Gap of a frustration-free condensate with 6 modes

N bosons with annihilators a, b, c, d, e, f have the Hamiltonian H/N, where H = 2B₁†B₁ + B₂†B₂ + B₃†B₃ + B₄†B₄ + 2B₅†B₅ + B₆†B₆ and
B₁ = 2ac − b²
B₂ = 2ae − bd
B₃ = af − d²
B₄ = be − cd
B₅ = bf − 2de
B₆ = cf − 2e²
Bound the least nonzero level Δ as N → ∞.

All bounds are rounded outwards (lower ones down, upper ones up). The percentage width comes from the printed bounds.

H is a sum of positive terms hᵢⱼ, one for each pair of particles. On monomials in the creation operators it acts by differentiation, and is an integer matrix. It conserves n(b) + 2n(c) + n(e) and n(b) + 2n(c) − n(d) − 2n(f). Two particles: H = [[8,−8], [−4,4]] on ac,b²; H = [[4,−2], [−2,1]] on ae,bd; H = [[1,−2], [−1,2]] on af,d²; H = [[1,−1], [−1,1]] on be,cd; H = [[2,−4], [−4,8]] on bf,de; H = [[1,−4], [−2,8]] on cf,e²; and H = 0 on any other pair. So a pair term has norm 12.

Upper bounds. A condensate φ on which every B vanishes has zero energy. Move one boson to an eigenvector of the weighted sum of ∇B∇Bᵀ/|φ|². That state is an eigenstate of H/N up to an error of order 1/√N, so each nonzero eigenvalue x is at least Δ. A search for condensates with low x gave these examples. By amplitudes a:b:c:d:e:f,
1:0:0:0:0:0 has [[0,0,0,0,0,0], [0,0,0,0,0,0], [0,0,8,0,0,0], [0,0,0,0,0,0], [0,0,0,0,4,0], [0,0,0,0,0,1]], x³(x − 1)(x − 4)(x − 8) = 0, so Δ ≤ 1.
0:0:1:0:0:0 has [[8,0,0,0,0,0], [0,0,0,0,0,0], [0,0,0,0,0,0], [0,0,0,1,0,0], [0,0,0,0,0,0], [0,0,0,0,0,1]], x³(x − 1)²(x − 8) = 0, so Δ ≤ 1.
0:0:0:0:0:1 has [[1,0,0,0,0,0], [0,2,0,0,0,0], [0,0,1,0,0,0], [0,0,0,0,0,0], [0,0,0,0,0,0], [0,0,0,0,0,0]], x³(x − 1)²(x − 2) = 0, so Δ ≤ 1.
32:8:1:0:0:0 has [[8,−64,256,0,0,0], [−64,512,−2048,0,0,0], [256,−2048,8192,0,0,0], [0,0,0,65,−520,0], [0,0,0,−520,4160,0], [0,0,0,0,0,1153]]/1089, x³(1089x − 1153)(1089x − 4225)(x − 8) = 0, so Δ ≤ 1.059.
1:0:0:6:0:36 has [[1296,0,0,−432,0,36], [0,2628,0,0,−876,0], [0,0,1340,0,0,0], [−432,0,0,144,0,−12], [0,−876,0,0,292,0], [36,0,0,−12,0,1]]/1333, x³(1333x − 1340)(1333x − 1441)(1333x − 2920) = 0, so Δ ≤ 1.006.
0:0:1:0:4:32 has [[1096,0,0,0,0,0], [0,2064,0,−516,0,0], [0,0,1024,0,−512,32], [0,−516,0,129,0,0], [0,0,−512,0,256,−16], [0,0,32,0,−16,1]]/1041, x³(1041x − 1096)(347x − 427)(347x − 731) = 0, so Δ ≤ 1.053.

Lower bounds. H² sums products of pair terms that coincide (≥ 0), share one particle (T) or are disjoint (R ≥ 0). If T + tR ≥ κH for n particles and some fixed t, averaging over the n-subsets of N particles gives T + tR(n − 3)/(N − 3) ≥ κH(N − 2)/(n − 2). For large N the left side is at most H², so Δ ≥ κ/(n − 2). For n = 3, κ is the least generalized eigenvalue away from the zero mode. On the classes of connected states on which H acts, leaving out repeated spectra:
a²c,ab²: H = [[16,−8], [−8,4]], T = [[128,−64], [−64,32]], κ = 8
a²e,abd: H = [[8,−2], [−4,1]], T = [[32,−8], [−16,4]], κ = 4
a²f,ad²: H = [[2,−2], [−2,2]], T = [[2,−2], [−2,2]], κ = 1
abe,acd,b²d: H = [[5,−1,−4], [−1,9,−8], [−2,−4,6]], T = [[12,4,−16], [4,16,−20], [−8,−10,18]], 11κ² − 49κ + 44 = 0, κ = (49 − √465)/22
abf,ade,bd²: H = [[3,−4,−2], [−4,12,−4], [−1,−2,4]], T = [[4,−16,8], [−16,68,−36], [4,−18,10]], 5κ² − 31κ + 4 = 0, κ = (31 − √881)/10
ace,b²e,bcd: H = [[12,−8,−2], [−4,6,−1], [−2,−2,2]], T = [[64,−44,−10], [−22,18,2], [−10,4,3]], 5κ² − 31κ + 23 = 0, κ = (31 − √501)/10
acf,ae²,b²f,bde,cd²: H = [[10,−4,−8,0,−2], [−2,16,0,−2,0], [−4,0,8,−4,0], [0,−4,−8,10,−2], [−1,0,0,−1,4]], T = [[34,−68,−48,42,−22], [−34,160,32,−42,8], [−24,32,40,−32,16], [42,−84,−64,55,−24], [−11,8,16,−12,10]], 20κ⁴ − 355κ³ + 1473κ² − 889κ − 33 = 0, κ = −0.03507
aef,bdf,d²e: H = [[5,−2,−2], [−2,3,−8], [−1,−4,18]], T = [[8,2,−24], [2,20,−84], [−12,−42,192]], 11κ² − 132κ + 156 = 0, κ = (66 − 4√165)/11
bcf,be²,cde: H = [[3,−4,−4], [−2,10,−1], [−4,−2,9]], T = [[4,−8,−4], [−4,34,−9], [−4,−18,17]], 11κ² − 55κ + 52 = 0, κ = (55 − √737)/22
bef,cdf,de²: H = [[3,−1,−8], [−1,2,−4], [−4,−2,24]], T = [[20,13,−132], [13,2,−60], [−66,−30,384]], 5κ² − 72κ − 129 = 0, κ = (36 − √1941)/5
bf²,def: H = [[4,−4], [−8,8]], T = [[8,−8], [−16,16]], κ = 2
cef,e³: H = [[1,−12], [−2,24]], T = [[16,−192], [−32,384]], κ = 16
That proves nothing.
For n = 4, t = 1, κ is the least generalized eigenvalue away from the zero mode. On the worst classes of connected states on which H acts, leaving out repeated spectra:
a²bf,a²de,abd²: H = [[4,−4,−2], [−4,16,−4], [−2,−4,4]], T + R = [[10,−32,6], [−32,168,−52], [6,−52,20]], 3κ² − 36κ + 41 = 0, κ = (18 − √201)/3
acf²,ae²f,b²f²,bdef,cd²f,d²e²: H = [[12,−4,−8,0,−2,0], [−4,17,0,−2,0,−2], [−4,0,12,−4,0,0], [0,−4,−16,12,−2,−16], [−2,0,0,−1,5,−4], [0,−1,0,−4,−2,42]], T + R = [[76,−80,−96,42,−28,16], [−80,200,64,−40,16,−80], [−48,32,112,−56,16,64], [84,−80,−224,175,2,−688], [−28,16,32,1,20,−136], [8,−40,64,−172,−68,1440]], κ = 0.2493
bcef,be³,c²df,cde²: H = [[4,−12,−2,−8], [−2,27,0,−1], [−1,0,4,−4], [−4,−3,−4,25]], T + R = [[43,−240,20,−132], [−40,534,8,−34], [10,24,12,−72], [−66,−102,−72,442]], 47κ³ − 1760κ² + 16434κ − 1148 = 0, κ = 0.07038
bef²,cdf²,de²f: H = [[5,−1,−8], [−1,3,−4], [−8,−4,24]], T + R = [[48,26,−148], [26,6,−64], [−148,−64,424]], 7κ² − 113κ − 194 = 0, κ = −1.565
That proves nothing.

Lower bounds on Δ as n grows. Knabe's version uses only the n-particle gap ε and the pair term's norm, and the other columns are κ/(n − 2):
n | largest matrix | gap ε of H ≥ | Knabe (ε − 12)/(n − 2) | t = 0 | t = 1 | t = 100 | seconds
3 | 5 | 3 | none | fails (≈ −1.6) | fails (≈ −1.6) | fails (≈ −1.6) | 0.05
4 | 6 | 4 | none | fails (≈ −0.78) | fails (≈ −0.78) | fails (≈ −0.78) | 0.1
5 | 9 | 5 | none | fails (≈ −0.33) | fails (≈ −0.33) | fails (≈ −0.33) | 0.1
7 | 18 | 7 | none | 0.106 | 0.157 | 0.157 | 0.9
10 | 40 | 10 | none | 0.364 | 0.490 | 0.490 | 2

So 0.490 ≤ Δ ≤ 1, a width of 51% of the upper bound. A worst state (uncertified) at n = 10, t = 100 has mean composition ≈0:3:6:7:4:80%, against 0:0:0:0:0:100% for the nearest tied best condensate above.